Ground-state bootstrap of a soft mode with two components

On the whole of ℝ², with ħ = 1, H = ½(p_x² + p_y²) + V and
  V = 0.25(x² + y²) − 0.5(x² + y²)² − 2x²y² + 0.25(x² + y²)³ + 3xy.
Bound the ground energy E₀ on both sides.

Bounds, including derived ones, are rounded outwards (lower ones down, upper ones up). Widths, growth factors and percentages come from the printed numbers, and keep two significant digits.

Expanded, V = 0.25x⁶ + 0.75x⁴y² + 0.75x²y⁴ + 0.25y⁶ − 0.5x⁴ − 3x²y² − 0.5y⁴ + 0.25x² + 3xy + 0.25y². The ground state is invariant under (x, y) → (−x, −y) and (x, y) → (y, x). The partial derivatives of V are
  V_x = 1.5x⁵ + 3x³y² + 1.5xy⁴ − 2x³ − 6xy² + 0.5x + 3y
  V_y = 1.5x⁴y + 3x²y³ + 1.5y⁵ − 6x²y − 2y³ + 3x + 0.5y
Stationarity, ⟨[H, O]⟩ = 0, gives
  O = xp_x: ⟨p_x²⟩ = 1.5⟨x⁶⟩ + 3⟨x⁴y²⟩ + 1.5⟨x²y⁴⟩ − 2⟨x⁴⟩ − 6⟨x²y²⟩ + 0.5⟨x²⟩ + 3⟨xy⟩
So E₀ = ⟨ε⟩, with ε = x⁶ + 3x⁴y² + 3x²y⁴ + y⁶ − 1.5x⁴ − 9x²y² − 1.5y⁴ + 0.5x² + 6xy + 0.5y².

Every state has ⟨O†O⟩ ≥ 0, and the ground state also has ⟨O†[H, O]⟩ ≥ 0, as O cannot lower its energy. For O = ∂_x + W, with a polynomial W, these are ⟨P⟩ ≥ 0 and ⟨N⟩ ≥ 0, where
  P = xV_x + W² − W_x, N = ½V_xx − 2WV_x + 0.5|∇W|², and likewise in the other variables.

From below:
  O = ∂_x − 0.4x + 1.3y + 0.5x³ − 0.6x²y + 0.5xy² + 0.2y³: P₁ = 1.75x⁶ − 0.6x⁵y + 3.86x⁴y² − 0.4x³y³ + 1.51x²y⁴ + 0.2xy⁵ + 0.04y⁶ − 2.4x⁴ + 1.78x³y − 7.96x²y² + 1.14xy³ + 0.52y⁴ − 0.84x² + 3.16xy + 1.19y² + 0.4
  O = ∂_y + 1.3x − 0.4y + 0.2x³ + 0.5x²y − 0.6xy² + 0.5y³: P₂ = 0.04x⁶ + 0.2x⁵y + 1.51x⁴y² − 0.4x³y³ + 3.86x²y⁴ − 0.6xy⁵ + 1.75y⁶ + 0.52x⁴ + 1.14x³y − 7.96x²y² + 1.78xy³ − 2.4y⁴ + 1.19x² + 3.16xy − 0.84y² + 0.4
  ε − 0.5P₁ − 0.5P₂ = 0.105x⁶ + 0.2x⁵y + 0.315x⁴y² + 0.4x³y³ + 0.315x²y⁴ + 0.2xy⁵ + 0.105y⁶ − 0.56x⁴ − 1.46x³y − 1.04x²y² − 1.46xy³ − 0.56y⁴ + 0.325x² + 2.84xy + 0.325y² − 0.4
This equals −1.9 + Σ vᵀGv, where the positive pivots of G's Gaussian elimination show that it is a sum of squares:
  v = (y², x², 1), G = [0.2104, 0.2096, −0.558; 0.2096, 0.2104, −0.558; −0.558, −0.558, 1.5], pivots ≈ 0.21, 0.0016, 0.017
  v = (y³, xy², x²y, x³, y, x), G = [0.105, 0.1, 0.09894, 0.1042, −0.3852, −0.385; 0.1, 0.11712, 0.0958, 0.09894, −0.345, −0.3648; 0.09894, 0.0958, 0.11712, 0.1, −0.3648, −0.345; 0.1042, 0.09894, 0.1, 0.105, −0.385, −0.3852; −0.3852, −0.345, −0.3648, −0.385, 1.441, 1.42; −0.385, −0.3648, −0.345, −0.3852, 1.42, 1.441], pivots ≈ 0.11, 0.022, 0.024, 0.0014, 0.0023, 0.0012
Hence E₀ ≥ −1.9.

From above:
  O = ∂_x + 2.6x + 0.6y − 0.3x²y + 0.3y³: N₃ = 0.9x⁷y + 0.9x⁵y³ − 0.9x³y⁵ − 0.9xy⁷ − 7.8x⁶ − 3x⁵y − 15.6x⁴y² − 6x³y³ − 7.8x²y⁴ + 1.8xy⁵ + 14.195x⁴ + 2.7x³y + 37.41x²y² + 6.9xy³ − 0.645y⁴ − 5.78x² − 17.76xy − 6.06y² + 3.81
  O = ∂_y + 0.6x + 2.6y + 0.3x³ − 0.3xy²: N₄ = −0.9x⁷y − 0.9x⁵y³ + 0.9x³y⁵ + 0.9xy⁷ + 1.8x⁵y − 7.8x⁴y² − 6x³y³ − 15.6x²y⁴ − 3xy⁵ − 7.8y⁶ − 0.645x⁴ + 6.9x³y + 37.41x²y² + 2.7xy³ + 14.195y⁴ − 6.06x² − 17.76xy − 5.78y² + 3.81
  −ε − 0.2N₃ − 0.2N₄ = 0.56x⁶ + 0.24x⁵y + 1.68x⁴y² + 2.4x³y³ + 1.68x²y⁴ + 0.24xy⁵ + 0.56y⁶ − 1.21x⁴ − 1.92x³y − 5.964x²y² − 1.92xy³ − 1.21y⁴ + 1.868x² + 1.104xy + 1.868y² − 1.524
This equals −2.5 + Σ vᵀGv:
  v = (y², 1), G = [0.386, −0.586; −0.586, 0.976], pivots ≈ 0.39, 0.086
  v = (y³, xy², x²y, x³, y, x), G = [0.56, 0.12, 0.124, 0.092, −0.798, −0.068; 0.12, 1.432, 1.108, −0.059, −0.892, −1.12; 0.124, 1.108, 1.798, 0.12, −1.862, −0.801; 0.092, −0.059, 0.12, 0.56, −0.159, −0.605; −0.798, −0.892, −1.862, −0.159, 3.04, 0.552; −0.068, −1.12, −0.801, −0.605, 0.552, 1.868], pivots ≈ 0.56, 1.4, 0.94, 0.51, 0.14, 0.0050
Hence E₀ ≤ 2.5.

Give weight 1 to x and y and weight 3 to each momentum. Both conditions, for all O up to a total weight, and stationarity, for products of two such O, form a semidefinite program in the moments. Its least and greatest ⟨H⟩ bound E₀, and its duals are checked exactly. The width between the bounds is relative to the zero-point energy, E₀ − min V ≈ 4.59.

constraints | free moments | lower | upper | width | seconds
⟨V⟩ with position moments only | 9 | −6.0482 | none | — | 0.03
weight 3, without ⟨O†[H, O]⟩ ≥ 0 | 9 | −1.84 | none | — | 0.04
weight 3 (12 operators) | 12 | −1.84 | 1.14 | 0.65 | 0.08
weight 4 (21 operators) | 21 | −1.551 | 0.09 | 0.36 | 0.1
weight 5 (33 operators) | 31 | −1.493 | −0.92 | 0.12 | 0.2
weight 6 (51 operators) | 42 | −1.4572 | −1.379 | 0.017 | 0.5
weight 7 (75 operators) | 57 | −1.455468 | −1.442 | 0.0029 | 1
weight 8 (105 operators) | 75 | −1.4554544 | −1.4468 | 0.0019 | 3
weight 9 (145 operators) | 93 | −1.45545338 | −1.4554503 | 6.7×10⁻⁷ | 10
weight 10 (195 operators) | 117 | −1.45545338 | −1.45545336 | 4.4×10⁻⁹ | 33

Trial states give E₀ ≤ −1.395 (Hartree product) and E₀ ≤ −1.45545320 (44 oscillator states a variable). The bootstrap's upper bound passes the first at weight 7.

With constraints left out at weight 7, each bound's distance from the opposite end of the best interval, [−1.45545338, −1.45545336], grows by the factor in brackets:

restriction | lower | upper
no product of two momenta | −1.45640 (×65) | −1.34 (×8.6)
no O above weight 3 mixes variables | −1.509 (×3700) | −0.64 (×61)
⟨O†O⟩ only without momenta | −1.4578 (×160) | −1.370 (×6.4)
⟨O†[H, O]⟩ ≥ 0 only to weight 6, stationarity kept | −1.455517 (×4.3) | −1.440 (×1.1)
⟨O†O⟩ only to weight 6 | −1.45587 (×28) | −1.433 (×1.7)

The same constraints bound other means. The further columns are uncertified.

mean of | certified at weight 7 | a loose optimum at weight 3, without ⟨O†[H, O]⟩ ≥ 0 | Hartree product state
x² | [1.240, 1.256] | 1.40 | 1.25
xy | [−1.116, −1.099] | −1.28 | −1.12
x⁴ | [2.121, 2.153] | 2.30 | 2.12
p_x² | [1.922, 1.980] | 1.99 | 2.02

The covariance of x and y is in [−1.116, −1.099], so they are anticorrelated. A Gaussian with variances 0.12 and 0.12, centred at (1.1, −1.1), gives E₀ ≤ −1.213, above the best upper bound by 5.3% of the zero-point energy. The harmonic approximation min V + ½Σω, with min V ≈ −6.048 and ω ≈ 4.33, 5.96, gives −0.903, which is provably too high.